Moment hierarchy for the spin-1 Heisenberg model on the diamond lattice

Spins 1 sit on the infinite diamond lattice. Its 3D cell has two sites (A1, A2), and A2(1,0,0) is A2 shifted by (1,0,0) cells. Each cell's four bonds are equivalent, with J = 1: A1–A2, A1–A2(1,0,0), A1–A2(0,1,0), A1–A2(0,0,−1).
H = Σ J Sᵢ·Sⱼ counts each bond once, with ħ = 1. Bound the ground-state energy per site, e.

Bounds and proved ranges are rounded outwards (lower ends down, upper ends up), and a tiny safety margin can shift even round values. Gaps and percentages come from the printed numbers.

Let c be the mean of ⟨S·S⟩ over the bonds. Then e = 2c. Squares give a first bound. Their four-spin terms cancel by S×S = iS, and an unbonded pair is given its extreme S·S.
Let S be A1's spin, and L the sum over A2, A2(1,0,0), A2(0,1,0), A2(0,0,−1). For U = −5S − L + iS×L and V = 5 + S·L,
  0 ≤ U†·U + V² = 75 + 27S·L + 3L².
On average S·L = 4c and L² ≤ 20, so 108c ≥ −135.
Multiplying by 1/54 gives e ≥ −2.5000.

Any state bounds e from above. These repeat a unit along the given cell vectors, perhaps with commuting or disjoint gates on top, so that interval arithmetic can evaluate them on the infinite lattice.
optimized unit | repeated by | e ≤
two unentangled spins | (1,0,0) (0,1,0) (0,0,1) | −2 + 10⁻⁶
two spins with 4 commuting gates exp(−iθSᶻSᶻ), one a bond, in local axes | (1,0,0) (0,1,0) (0,0,1) | −2.2649
one 10-site cluster | (1,0,0) (1,−1,1) (0,2,3) | −2.1599
one 10-site cluster joined by two 3-site and two 2-site gates | (1,0,2) (1,−1,−1) (0,2,1) | −2.2496

The matrix ⟨P†Q⟩ over any list of operators is positive semidefinite in every state. A ground state averaged over symmetries keeps its energy, so entries can be equated under translations and 48 point operations, and many vanish or coincide by spin symmetries and time reversal. Optimizing over the remaining entries, or moments, is a semidefinite program, whose dual certificate is verified in interval arithmetic. The list is centred on A1, with 1 included, and reach is the sum of an operator's sites' distances from the centre, in bonds. For example, with A1, A2, A2(1,0,0) as sites 0 to 2, the matrix's real part, summed over components, includes
P \ Q | S₀ | S₁ | S₂ | iS₀×S₁ | iS₀×S₂
S₀ | 2 | c | c | −c | −c
S₁ | c | 2 | ⟨S₁·S₂⟩ | c | 0
S₂ | c | ⟨S₁·S₂⟩ | 2 | 0 | c
iS₀×S₁ | −c | c | 0 | 4 − c − ⟨(S₀·S₁)²⟩ | 2⟨S₁·S₂⟩ − Re⟨(S₀·S₁)(S₀·S₂)⟩
iS₀×S₂ | −c | 0 | c | 2⟨S₁·S₂⟩ − Re⟨(S₀·S₁)(S₀·S₂)⟩ | 4 − c − ⟨(S₀·S₂)²⟩

rung | operators added (how many) | moments | e ≥ | relative gap to −2.2649 | seconds
1 | Sᵢ to reach 1 (5) | 2 | −4.0001 | 77% | <0.1
2 | Sᵢ to reach 5 (147) | 51 | −4.0001 | 77% | 0.2
3 | Sᵢ·Sⱼ on bonds to reach 9 (220) | 150 | −4.0001 | 77% | 0.8
4 | Sᵢ×Sⱼ on bonds to reach 5 (52) | 194 | −2.3922 | 5.6% | 2
5 | rank-2 SᵢSⱼ on bonds to reach 9 (220) | 344 | −2.3922 | 5.6% | 3
6 | products of spins two steps apart to reach 2 (54) | 615 | −2.3474 | 3.6% | 5
7 | three-spin products to reach 3 (72) | 810 | −2.3345 | 3.1% | 4
8 | Sᵢ·Sⱼ on bonds to reach 11 (368); Sᵢ×Sⱼ on bonds to reach 9 (220); rank-2 SᵢSⱼ on bonds to reach 11 (368); three-spin products to reach 5 (120) | 1322 | −2.3280 | 2.8% | 22
Rank 2 is the symmetric traceless part of the tensor product, and pairs two steps apart get all three products. Three-spin products live on connected triples, as Sᵢ(Sⱼ·Sₖ) and Sᵢ·(Sⱼ×Sₖ). The levels of a four-arm star require 4c ≥ −5, but rungs 1, 2 and 3 have −8.000, −8.000 and −8.000. Rung 4 has −4.784. Here and below, a list inherits the bound of any list that it contains, where that is higher than its own solve gave.

Starting from rung 7's −2.3345, each group of operators is either dropped or extended by one shell, and the extensions' gains were used to choose rung 8:
operators | e ≥ if dropped | next reach (how many) | moments | e ≥ if extended
Sᵢ | −2.4079 | 6 (239) | 937 | −2.3329
Sᵢ·Sⱼ on bonds | −2.3416 | 11 (368) | 930 | −2.3345
Sᵢ×Sⱼ on bonds | −2.3931 | 7 (112) | 810 | −2.3307
rank-2 SᵢSⱼ on bonds | −2.3345 | 11 (368) | 1167 | −2.3345
products of spins two steps apart | −2.3455 | 4 (234) | 1161 | −2.3321
three-spin products | −2.3474 | 5 (120) | 965 | −2.3330
Dropping Sᵢ costs most, 0.0734 or 105% of that rung's gap. Of the extensions that were run, that of Sᵢ×Sⱼ on bonds gains most, 0.0038 or 5.5% of that rung's gap.

Rung 8 raises the −2.5000 worked out above to −2.3280, with a separate certificate that isn't printed. So −2.3280 ≤ e ≤ −2.2649, which is 0.2649 to 0.3280 below the unentangled state's −2. Quantum Monte Carlo on 1024 sites at temperature 1/20 gives an uncertified −2.3037 ± 0.0006, 39% of the way from the lower bound to the upper. Minimizing and maximizing a mean under rung 7 and e ≤ −2.2649 bounds it too.
symmetry-averaged mean | rung 8, uncertified | proved range
S·S on A1–A1(1,0,0) (2 steps) | 0.870 | 0.697 to 0.972
S·S on A1–A2(1,1,0) (3 steps) | −0.851 | −1.007 to −0.603
S·S on A1–A2(−1,0,0) (3 steps) | −0.833 | −1.011 to −0.527
S·S on A1–A1(1,1,1) (4 steps) | 0.833 | ≥ 0.489
S·S on A1–A1(1,1,0) (4 steps) | 0.823 | 0.483 to 0.983